A nuclear rotor with two frozen quasiparticles at spin 21: bounds from sums of squares

A rigid core with rotational constants a_k = 2, 6, 1 carries a fixed angular momentum j = (9/2, 0, 11/2). Its energy is Σ a_k (S_k − j_k)², less the constant 70.75. On the 43 states of S = 21, with [S_x, S_y] = iS_z,
H = 2 S_x² + 6 S_y² + S_z² − 18 S_x − 11 S_z.
Bound the lowest eigenvalue E.

Bounds are rounded outwards (lower ones down, upper ones up). Gaps and percentages come from the printed numbers, unless stated otherwise.

A coherent state along the unit vector n has ⟨S_x²⟩ = 430.5 n_x² + 10.5, so ⟨H⟩ = 861 n_x² + 2583 n_y² + 430.5 n_z² − 378 n_x − 231 n_z + 94.5. At n = (0.34, 0, √0.8844), E ≤ 229.1. At the unrounded minimum the curvatures of ⟨H⟩/S are 47.92 and 216.7, so harmonic fluctuations would lower its 229.01 by (√216.7 − √47.92)²/4, to 213.81 (uncertified). With m the projection on the unrounded best n, the states m = 20 and 19 lie 132 and 259 above m = 21, and |⟨21|H|19⟩| ≈ 60.4. Mixing m ≥ 19 gives E ≤ 215.62, m ≥ 17 gives E ≤ 213.50, m ≥ 13 gives E ≤ 213.07 and m ≥ 5 gives E ≤ 213.06.

Berezin–Lieb. H is an integral over coherent-state projectors, which resolve the identity, of a function found by S_x → 22 n_x and S_x² → 22·22.5 n_x² − 11. So E is at least that function's minimum on the sphere. The function is 990 n_x² + 2970 n_y² + 495 n_z² − 396 n_x − 242 n_z − 99. Adding −366.3 (n² − 1) and completing squares, E ≥ −99 + 366.3 − 198²/623.7 − 121²/128.7 ≥ 90.6.

Real squares. Adding −0.73 times the Casimir S_x² + S_y² + S_z² = 462 gives H − 337.26 = 1.27 S_x² + 5.27 S_y² + 0.27 S_z² − 18 S_x − 11 S_z. Completing each square, E ≥ 337.26 − 9²/1.27 − 5.5²/0.27 ≥ 161.4. Equality would need the sharp values S_x ≈ 7.09, S_y = 0 and S_z ≈ 20.4, against ΔS_x ΔS_y ≥ |⟨S_z⟩|/2 ≈ 10.2.

Complex squares are positive too, and bring in the commutators:
A = 1.219 S_x + 2.49 iS_y − 8.915, A†A = 1.485961 S_x² + 6.2001 S_y² − 21.73477 S_x − 3.03531 S_z + 79.477225,
B = 0.219 S_z − 0.17 iS_y − 4.255, B†B = 0.0289 S_y² + 0.047961 S_z² − 0.03723 S_x − 1.86369 S_z + 18.105025.
With −0.781 times the Casimir,
H − 360.822 = 1.219 S_x² + 5.219 S_y² + 0.219 S_z² − 18 S_x − 11 S_z = A†A/1.219 + B†B/0.219 + r S_y² − 8.915²/1.219 − 4.255²/0.219,
where r = 5.219 − 2.49²/1.219 − 0.17²/0.219 ≈ 0.00082 > 0. So E ≥ 360.822 − 8.915²/1.219 − 4.255²/0.219 ≥ 212.951.

Diagonalization gives E ≤ 213.0513, which is about 16.0 below the best coherent state's 229.01. Gaps are shares of that 16.0. The ground state's unrounded moments give ⟨A†A/1.219⟩ ≈ 0.0037, ⟨B†B/0.219⟩ ≈ 0.092 and ⟨r S_y²⟩ ≈ 0.0039. The harmonic estimate is too high by 4.7%. The best sums of squares of polynomials of degree d in the spin give these bounds, beside the (uncertified) moments of their dual solutions. Each row has its own certificate, which isn't printed, so d = 1 can beat the rounded squares above.
d | operators | E ≥ | gap | ⟨S_x²⟩ | ⟨S_y²⟩ | ⟨S_z²⟩ | ⟨S_x⟩ | ⟨S_z⟩ | time
1 | 4 | 212.9576 | 0.59% | 73.54 | 4.77 | 383.69 | 7.32 | 19.52 | 30 ms
2 | 9 | 213.0511 | 0.0013% | 73.36 | 4.80 | 383.84 | 7.32 | 19.51 | 80 ms
exact | – | 213.0512 | – | 73.36 | 4.80 | 383.84 | 7.32 | 19.51 | –

For other spins, with the linear terms multiplied by S/21, the energy, that scale and each method's gap are below. The row S = 21 uses the figures above, and the others unrounded ones.
S | E ≤ | scale | Berezin–Lieb | real squares | d = 1 | d = 2
5 | 23.8 | 4.19 | 742% | 283% | 1.2% | 0.27%
21/2 | 69.8 | 8.19 | 762% | 312% | 0.99% | ≤0.01%
21 | 213.1 | 16.0 | 765% | 323% | 0.59% | 0.0013%
42 | 719.0 | 31.5 | 768% | 329% | 0.32% | ≤0.01%
84 | 2608.0 | 62.7 | 769% | 332% | 0.16% | ≤0.01%